Free energy of the Ising antiferromagnet in a field on a two-dimensional net with coordination 2 and 4

The infinite net has sites A, B and C in each cell (x,y). The bonds are A–A(0,1), A–B, A–B(−1,0), B–C, B–C(1,−1) and their translates, where a bare letter means cell 0. Each site has a spin + or −, and δᵢⱼ is 1 for equal spins and 0 otherwise, while uᵢ is 1 for + and 0 for −. The Boltzmann weight has a factor (3/5)^δᵢⱼ for each bond and (4/3)^uᵢ for each site. Up to a shift of the energy's zero, that is H = −ΣJσᵢσⱼ − hΣσᵢ with βJ = −0.255 and βh = 0.144. Z sums these weights on a box of N sites with free boundaries. Bound p = lim (ln Z)/N, which is −βf per site.

Bounds are rounded outwards (lower ones down, upper ones up). Gaps and percentages come from the printed numbers.

Give the states +, − independent probabilities (5/9, 4/9) on A; (1/2, 1/2) on B; (4/7, 3/7) on C. By Gibbs–Bogoliubov, p is at least any state's entropy plus its mean log weight, here 0.6877 + 0.8354 ln(3/5) + 0.5423 ln(4/3), so p ≥ 0.4169.

Order the sites by y, then x, then letter, and write the weight as a product of one factor W per site, which depends on that site and on a few earlier ones, its shield. Summing over the last site turns its W into a number R(shield), and so on backwards, so each site multiplies Z by between min R and max R. Moving a positive factor from some sites in one W to their translates in another leaves p unchanged, and can make R more even. Each site is numbered 0, and its shield 1, 2, … is the first k of its list, but always includes those before the semicolon, with which it interacts.
A: B(−1,0), A(0,−1); C(1,−1), A(1,−1), A(−1,0), C(2,−1), A(2,−1), C(−1,0), C(3,−1), A(−2,0)
B: A, C(1,−1); A(1,−1), C(2,−1), A(2,−1), A(−1,0), C(3,−1), C(−1,0), A(3,−1), A(−2,0)
C: B; A(−1,0), A, C(−1,0), A(−2,0), A(1,−1), C(−2,0), C(2,−1), A(−3,0), A(2,−1)

With nothing moved, only the sites that interact with site 0 matter.
A: W = (3/5)^(δ₀₁ + δ₀₂) · (4/3)^u₀, so R(++) = 12/25 + 1 = 37/25, R(+−) = R(−+) = 4/5 + 3/5 = 7/5, R(−−) = 4/3 + 9/25 = 127/75.
B: W = (3/5)^(δ₀₁ + δ₀₂) · (4/3)^u₀, so R(++) = 12/25 + 1 = 37/25, R(+−) = R(−+) = 4/5 + 3/5 = 7/5, R(−−) = 4/3 + 9/25 = 127/75.
C: W = (3/5)^δ₀₁ · (4/3)^u₀, so R(+) = 4/5 + 1 = 9/5, R(−) = 4/3 + 3/5 = 29/15.
Hence 7/5 × 7/5 × 9/5 ≤ e^(3p) ≤ 127/75 × 127/75 × 29/15, and 0.420 ≤ p ≤ 0.571.

At k = 1, move factors from 2 of A to 0 of A; 1 of A to 0 of B; 1 of B to 0 of A; 2 of B to 0 of C and 1 of C to 0 of B.
A: W = (3/5)^(δ₀₁ + δ₀₂) · (4/3)^u₀ · (19/20)^(u₀ − u₁ − u₂) · (21/22)^u₀, so R(++) = 0.482 + 1.108 = 1.590, R(+−) = R(−+) = 0.7636 + 0.6316 ≈ 1.395, R(−−) = 1.209 + 0.360 = 1.569.
B: W = (3/5)^(δ₀₁ + δ₀₂) · (4/3)^u₀ · (19/20)^u₀ · (22/21)^(u₁ + u₂) · (15/16)^u₀, so R(++) = 0.469 + 1.098 = 1.567, R(+−) = R(−+) = 0.746 + 0.629 = 1.375, R(−−) = 1.188 + 0.360 = 1.548.
C: W = (3/5)^δ₀₁ · (4/3)^u₀ · (21/22)^u₀ · (16/15)^u₁, so R(+) = 224/275 + 16/15 = 1552/825, R(−) = 14/11 + 3/5 = 103/55.
Hence, rounding outwards, 1.395 × 1.375 × 103/55 ≤ e^(3p) ≤ 1.591 × 1.567 × 1552/825, and 0.426 ≤ p ≤ 0.516.

At k = 3, move factors from 1,2 of A to 0,3 of B; 1,2 of B to 0,3 of A; 2 of A to 0 of A; 1 of A to 0 of B; 1 of B to 0 of A; 2 of B to 0 of C and 1 of C to 0 of B.
A: W = (3/5)^(δ₀₁ + δ₀₂) · (4/3)^u₀ · (29/32)^δ₁₂ · (21/19)^δ₀₃ · (20/21)^(u₀ − u₁ − u₂) · (22/23)^u₀, so R(+++) = 0.483 + 0.999 = 1.482, R(++−) = 0.437 + 1.104 = 1.541, R(+−+) = R(−++) = 0.846 + 0.630 = 1.476, R(+−−) = R(−+−) = 0.7652 + 0.6963 ≈ 1.462, R(−−+) = 1.217 + 0.326 = 1.543, R(−−−) = 1.1008 + 0.3606 ≈ 1.461.
B: W = (3/5)^(δ₀₁ + δ₀₂) · (4/3)^u₀ · (32/29)^δ₀₃ · (19/21)^δ₁₂ · (20/21)^u₀ · (23/22)^(u₁ + u₂) · (16/17)^u₀, so R(+++) = 0.469 + 0.989 = 1.458, R(++−) = 0.4255 + 1.0912 ≈ 1.517, R(+−+) = R(−++) = 0.8272 + 0.6273 ≈ 1.455, R(+−−) = R(−+−) = 0.750 + 0.692 = 1.442, R(−−+) = 1.193 + 0.326 = 1.519, R(−−−) = 1.0813 + 0.3594 ≈ 1.441.
C: W = (3/5)^δ₀₁ · (4/3)^u₀ · (22/23)^u₀ · (17/16)^u₁, so R(−++) = R(−+−) = R(−−+) = R(−−−) = 1.275 + 0.600 = 1.875, and otherwise R = 1.876.
Hence, rounding outwards, 1.461 × 1.440 × 1.875 ≤ e^(3p) ≤ 1.543 × 1.519 × 1.876, and 0.457 ≤ p ≤ 0.494.

Next, arbitrary moved factors are optimized for each side separately, the lower one by a local search. The upper bound is then the Markov entropy decomposition, which replaces the entropy per site by that of a site given its shield. Gaps are relative to Δ = p − 0.4113, the gain over uniformly random states, which is 0.0587 at the midpoint of the best bounds.
k | shield states | p ≥ | p ≤ | gap/Δ | time
1 | 10 | 0.435 | 0.510 | 128% | 0.2 s
2 | 12 | 0.435 | 0.510 | 128% | 0.2 s
3 | 24 | 0.461 | 0.479 | 31% | 0.2 s
4 | 48 | 0.4673 | 0.4727 | 9.2% | 0.2 s
6 | 192 | 0.4694 | 0.4706 | 2.0% | 0.3 s
8 | 768 | 0.46987 | 0.47011 | 0.41% | 1 s
10 | 3,072 | 0.469967 | 0.470011 | 0.075% | 16 s

Adding C(1,−1) for A, A(1,−1) for B and A for C at k = 3 divides the gap by 4.2, while adding A(−1,0) for C at k = 2 doesn't change it to the digits shown. The Bethe approximation, 0.47026, lies 0.42% of Δ above the best upper bound. At k = 6, the upper bound is 0.571 with nothing moved, 0.5099 with one-site factors, 0.4710 with pairs and 0.4706 with triples, as with all factors.

The local distribution that attains the k = 10 upper bound has, uncertified, ⟨δᵢⱼ⟩ = 0.380 and ⟨uᵢ⟩ = 0.536, against 0.501 and 0.542 in the product state. With the weight (4/3)^(uᵢ) changed to w^(uᵢ), the bounds on p are these.
w | product state ≥ | k = 6 ≥ | k = 6 ≤
11/10 | 0.315 | 0.3686 | 0.3698
6/5 | 0.360 | 0.4136 | 0.4148
5/4 | 0.382 | 0.4351 | 0.4363
4/3 | 0.416 | 0.4694 | 0.4706
3/2 | 0.481 | 0.5334 | 0.5346
5/3 | 0.541 | 0.5921 | 0.5933
5/2 | 0.784 | 0.83104 | 0.83190